Two-electron density-matrix bounds for quartet RhF₆, (15e, 12o)

The model geometry, chosen for the quartet, is Oh, with these bond lengths in Å: each Rh–F 1.82. H is the Coulomb Hamiltonian of 15 electrons in the 12 natural orbitals of a ⁴Ag CASSCF/def2-SVP (core potential on Rh) solution, with 28 inner orbitals (7 ag, 1 b₁g, 1 b₂g, 1 b₃g, 6 b₁u, 6 b₂u, 6 b₃u) kept full. This finite model is defined by its integrals in double precision, and its lower bounds say nothing about the continuum.

Orbitals (D2h labels; main atomic weights; outer means beyond the valence shells):
1 (b₁g): π(Rh–F3, Rh–F6); F3/F6 2p 60%, Rh 4d 33%
2 (b₂g): π(Rh–F1, Rh–F4); F1/F4 2p 60%, Rh 4d 33%
3 (b₃g): π(Rh–F2, Rh–F5); F2/F5 2p 60%, Rh 4d 33%
4 (ag): σ(Rh–F); F 2p 96%
5 (ag): σ(Rh–F); Rh 4d 45%, F1/F4 2p 33%
6 (ag): σ(Rh–F); Rh 4d 45%, F2/F5 2p 31%
7 (b₁g): π*(Rh–F); Rh 4d 63%, F3/F6 2p 24%
8 (b₂g): π*(Rh–F); Rh 4d 63%, F1/F4 2p 24%
9 (b₃g): π*(Rh–F); Rh 4d 63%, F2/F5 2p 24%
10 (ag): σ*(Rh–F); Rh 4d 46%, F2/F5 2p 28%
11 (ag): σ*(Rh–F); Rh 4d 46%, F1/F4 2p 30%
12 (ag): outer Rh s

The determinant Φ with occupations |222222111000⟩ and unpaired spins up lies at −705.4024 hartree. E is H's lowest quartet eigenvalue, in millihartree (mEh) from there, and −E will be called the correlation energy. How closely does each positivity condition bound E, and what does it forbid?

Energy bounds are rounded outwards (lower ones down, upper ones up). The gaps and percentages that follow come from the printed numbers, and are rounded down where marked ≥.

⟨H⟩ is linear in the one- and two-electron density matrices (the moments), so its minimum under conditions that every state obeys is a lower bound, here certified in interval arithmetic. The minimizing moments are called the optimum. With annihilators a, occupations n = a†a and their total N, ⟨B†B⟩ ≥ 0 for any linear combination B of monomials aa (D), a†a† (Q) or a†a (G). For aaa (T1) or a†aa (T2), the three-electron terms cancel in ⟨B†B + BB†⟩ ≥ 0. T2′ is ⟨B†B + CC†⟩ ≥ 0, where C is of type a†aa and B adds single annihilators to it. The moments are averaged over the quartet (Ψ's below, too), and obey the sum rules ⟨S²⟩ = 15/4 and ⟨X(N − 15)⟩ = 0 for X = 1 or a†a. So the 15 electrons form 30 singlet and 75 triplet pairs, and the 9 holes 21/2 and 51/2. The 1,482 distinct moments fill blocks of these sizes.
operators | Ag | B₁g | B₂g | B₃g
D, Q, spin 0 | 30 | 16 | 16 | 16
D, Q, spin 1 | 18 | 16 | 16 | 16
G, spin 0 | 48 | 32 | 32 | 32
G, spin 1 | 48 | 32 | 32 | 32
T1, spin 1/2 | 158 | 138 | 138 | 138
T1, spin 3/2 | 46 | 58 | 58 | 58
T2, spin 1/2 | 480 | 416 | 416 | 416
T2, spin 3/2 | 204 | 196 | 196 | 196

H couples Φ by V = 136 mEh to a function with occupations |212212121010⟩ that lies Δ = 894 above it, so those two alone reach about Δ/2 − √(V² + Δ²/4) = −20. Full CI (37,488 ⁴Ag functions) gives a state Ψ with the leading weights |222222111000⟩ 0.898, |212212121010⟩ 0.011, |221221112100⟩ 0.0083, |122221211100⟩ 0.0079, |222220111200⟩ 0.0070, |222202111020⟩ 0.0070 and occupations 1.977, 1.977, 1.977, 1.976, 1.945, 1.945, 1.023, 1.023, 1.023, 0.065, 0.065, 0.007. Ψ proves E ≤ −129.296 and is numerically exact, so a lower bound's gap to that is its own slack. Among cheaper upper bounds, CISD (511 functions) gives −115.5, CISDT (3,706 functions) gives −120.1 and CISDTQ (13,372 functions) gives −127.96, with excitations counted by orbital occupations.

In the ladder, Pauli caps each spin orbital at one electron. An eigenvalue is the least value of a condition's mean square over B with coefficients of norm 1, and the last column has those below −10⁻⁵ of the next two conditions, at each optimum.
conditions | E ≥ | gap | gap over −E | seconds | eigenvalues
D | −8619 | 8489.704 | 6566% | 0.8 | Q −4.2, G −27
D+Pauli | −8431 | 8301.704 | 6421% | 0.8 | Q −1.0, G −9.9
DQ | −1211 | 1081.704 | 837% | 1.4 | G −2.0, T1 −0.37
DG | −191.5 | 62.204 | 48% | 1.7 | Q −0.20, T1 −0.20
DQG | −154.1 | 24.804 | 19% | 1.7 | T1 −0.013, T2 −0.020
DQG+T1 | −147.13 | 17.834 | 14% | 4.1 | T2 −0.0099, T2′ −0.014
DQG+T2 | −137.80 | 8.504 | 6.6% | 38 | T1 −0.0015, T2′ −0.0039
DQG+T1+T2 | −137.59 | 8.294 | 6.4% | 44 | T2′ −0.0038
DQG+T1+T2′ | −131.278 | 1.982 | 1.5% | 44 | –

D alone lets orbital 5 [σ(Rh–F)] hold 4.96 electrons, and Pauli closes 2.2% of the D gap.

The D+Pauli optimum violates Q, for example on orbital 3 [π(Rh–F2, Rh–F5)]. For B = a†₃↑a†₃↓, B†B = (1−n₃↑)(1−n₃↓) = 1 − n₃↑ − n₃↓ + n₃↑n₃↓ has the rounded mean 0.000 in Ψ, but −0.952 in that optimum. In all, Q closes 87% of the D+Pauli gap. Imposing this inequality alone gives E ≥ −8402, or 0.4% of the gain from Q.

The DQ optimum violates G, for example on orbital 12 [outer Rh s]. For B = a†₁₂↑a₁₂↓, B†B = (1−n₁₂↑)n₁₂↓ = n₁₂↓ − n₁₂↑n₁₂↓ has the mean 0.003 in Ψ, but −0.992 in that optimum. In all, G closes 98% of the DQ gap. Imposing this inequality alone gives E ≥ −1202, or 0.9% of the gain from G.

The DG optimum violates Q, for example on orbitals 3 [π(Rh–F2, Rh–F5)] and 9 [π*(Rh–F)]. Take B₁ = a†₉↑a†₉↓ and B₂ = a†₃↑a†₃↓.
rounded mean of | Ψ | DG
B₁†B₁ = (1−n₉↑)(1−n₉↓) = 1 − n₉↑ − n₉↓ + n₉↑n₉↓ | 0.000 | 0.035
B₂†B₂ = (1−n₃↑)(1−n₃↓) = 1 − n₃↑ − n₃↓ + n₃↑n₃↓ | 0.000 | 0.005
B₁†B₂ = a₉↓a₉↑a†₃↑a†₃↓ = a†₃↑a†₃↓a₉↓a₉↑ | 0.000 | −0.108
In the last column the cross term's size exceeds the Cauchy–Schwarz limit √(0.035×0.005) = 0.013. For B = B₁ + B₂, ⟨B†B⟩ = 0.035 + 0.005 − 2×0.108 = −0.176, against 0.000 in Ψ. In all, Q closes 60% of the DG gap. Imposing this 2×2 block alone gives E ≥ −187.9, or 9.6% of the gain from Q. All of Q on these 2 orbitals gives E ≥ −186.8, or 13% of that gain.

The DQG optimum violates T1, for example on orbitals 2 [π(Rh–F1, Rh–F4)], 5 [σ(Rh–F)], 8 [π*(Rh–F)] and 11 [σ*(Rh–F)]. Take B₁ = a₈↑a₅↑a₂↓, B₂ = a₈↓a₅↑a₂↑ and B₃ = a₁₁↑a₈↓a₈↑ (braces are anticommutators).
rounded mean of | Ψ | DQG
{B₁†, B₁} = n₂↓n₅↑n₈↑ + (1−n₂↓)(1−n₅↑)(1−n₈↑) = 1 − n₂↓ − n₅↑ − n₈↑ + n₂↓n₅↑ + n₂↓n₈↑ + n₅↑n₈↑ | 0.4862 | 0.4939
{B₂†, B₂} = n₂↑n₅↑n₈↓ + (1−n₂↑)(1−n₅↑)(1−n₈↓) | 0.4858 | 0.4843
{B₃†, B₃} = n₈↑n₈↓n₁₁↑ + (1−n₈↑)(1−n₈↓)(1−n₁₁↑) | 0.0085 | 0.0049
{B₁†, B₂} = [n₅↑ + (1−n₅↑)]a†₂↓a†₈↑a₈↓a₂↑ = a†₂↓a†₈↑a₈↓a₂↑ | 0.0001 | −0.0035
{B₁†, B₃} = [n₈↑ + (1−n₈↑)]a†₂↓a†₅↑a₁₁↑a₈↓ = a†₂↓a†₅↑a₁₁↑a₈↓ | 0.0405 | 0.0529
{B₂†, B₃} = −[n₈↓ + (1−n₈↓)]a†₂↑a†₅↑a₁₁↑a₈↑ = −a†₂↑a†₅↑a₁₁↑a₈↑ | −0.0344 | −0.0336
For B = B₁ − B₂ − 9B₃, the last column gives ⟨B†B + BB†⟩ = 0.4939 + 0.4843 + 81×0.0049 + 2×0.0035 − 18×0.0529 − 18×0.0336 = −0.1749, against 0.3121 in Ψ. In all, T1 closes 28% of the DQG gap. Imposing this 3×3 block alone gains next to nothing. All of T1 on these 4 orbitals gains next to nothing.

The DQG optimum violates T2, for example on orbitals 2 [π(Rh–F1, Rh–F4)], 5 [σ(Rh–F)], 8 [π*(Rh–F)] and 11 [σ*(Rh–F)]. Take B₁ = a†₁₁↓a₈↓a₂↑ and B₂ = a†₅↓a₈↓a₈↑.
rounded mean of | Ψ | DQG
{B₁†, B₁} = n₂↑n₈↓(1−n₁₁↓) + (1−n₂↑)(1−n₈↓)n₁₁↓ = n₁₁↓ + n₂↑n₈↓ − n₂↑n₁₁↓ − n₈↓n₁₁↓ | 0.4840 | 0.4852
{B₂†, B₂} = (1−n₅↓)n₈↑n₈↓ + n₅↓(1−n₈↑)(1−n₈↓) | 0.0074 | 0.0026
{B₁†, B₂} = −[n₈↓ + (1−n₈↓)]a†₂↑a†₅↓a₁₁↓a₈↑ = −a†₂↑a†₅↓a₁₁↓a₈↑ | −0.0405 | −0.0529
In the last column the cross term's size exceeds the Cauchy–Schwarz limit √(0.4852×0.0026) = 0.0355. For B = B₁ + 7B₂, ⟨B†B + BB†⟩ = 0.4852 + 49×0.0026 − 14×0.0529 = −0.1280, against 0.2796 in Ψ. In all, T2 closes 66% of the DQG gap. Imposing this 2×2 block alone gains next to nothing. All of T2 on these 4 orbitals gives E ≥ −153.9, or 1.2% of the gain from T2.

The DQG+T1 optimum violates T2, for example on orbitals 4, 5 [σ(Rh–F)], 11 [σ*(Rh–F)] and 12 [outer Rh s]. Take B₁ = a†₄↓a₁₂↑a₅↑ and B₂ = a†₁₂↓a₁₂↑a₁₁↑.
rounded mean of | Ψ | DQG+T1
{B₁†, B₁} = (1−n₄↓)n₅↑n₁₂↑ + n₄↓(1−n₅↑)(1−n₁₂↑) = n₄↓ − n₄↓n₅↑ − n₄↓n₁₂↑ + n₅↑n₁₂↑ | 0.0256 | 0.0281
{B₂†, B₂} = n₁₁↑n₁₂↑(1−n₁₂↓) + (1−n₁₁↑)(1−n₁₂↑)n₁₂↓ | 0.0023 | −0.0002
{B₁†, B₂} = [n₁₂↑ + (1−n₁₂↑)]a†₅↑a†₁₂↓a₁₁↑a₄↓ = a†₅↑a†₁₂↓a₁₁↑a₄↓ | 0.0041 | 0.0040
The last column's −0.0002 for B₂ is already impossible, and the cross term makes it worse. For B = B₁ − 5B₂, ⟨B†B + BB†⟩ = 0.0281 − 25×0.0002 − 10×0.0040 = −0.0169, against 0.0421 in Ψ. In all, T2 closes 53% of the DQG+T1 gap. Imposing this 2×2 block alone gives E ≥ −147.09, or 0.4% of the gain from T2. All of T2 on these 4 orbitals gives E ≥ −147.02, or 1.2% of that gain.

T2′ closes 76% of the DQG+T1+T2 gap. Its eigenvalue −0.0038 at that optimum belongs to B = 0.61 a₅↑ + 0.39 a₁₁↑ − 0.34 a₆↑ − 0.27 a₁₀↑ + 0.11 a†₅↓a₇↓a₇↑ + …

The optima's moments, here and above, are uncertified. In this selection, n with no arrow counts both spins, and S is an orbital's spin.
rounded mean of | Ψ | DQG+T1+T2′ | DQG+T1 | DQG | DQ
n₁, n₂, n₃ | 1.977 | 1.975 | 1.971 | 1.973 | 1.619
n₄ | 1.976 | 1.974 | 1.967 | 1.965 | 1.800
n₅, n₆ | 1.945 | 1.942 | 1.938 | 1.933 | 1.591
n₇, n₈, n₉ | 1.023 | 1.024 | 1.021 | 1.021 | 1.217
n₁₀, n₁₁ | 0.065 | 0.069 | 0.087 | 0.089 | 0.560
n₁₂ | 0.007 | 0.007 | 0.007 | 0.010 | 0.388
a†₁₁↑a†₁₁↓a₅↓a₅↑ | −0.086 | −0.088 | −0.103 | −0.101 | −0.286
a†₁₀↑a†₁₀↓a₄↓a₄↑ | −0.040 | −0.041 | −0.054 | −0.060 | −0.033
a†₁₀↑a†₁₀↓a₅↓a₅↑ | −0.016 | −0.017 | −0.024 | −0.017 | 0.046
S₇·S₈ | 0.239 | 0.238 | 0.239 | 0.240 | −0.071
S₅·S₁₁ | −0.017 | −0.016 | −0.014 | −0.014 | −0.001

So −131.278 ≤ E ≤ −129.296. CISD provably holds at least 115.5/154.1 ≥ 74.9% of the correlation energy by DQG, and 115.5/131.278 ≥ 87.9% by DQG+T1+T2′.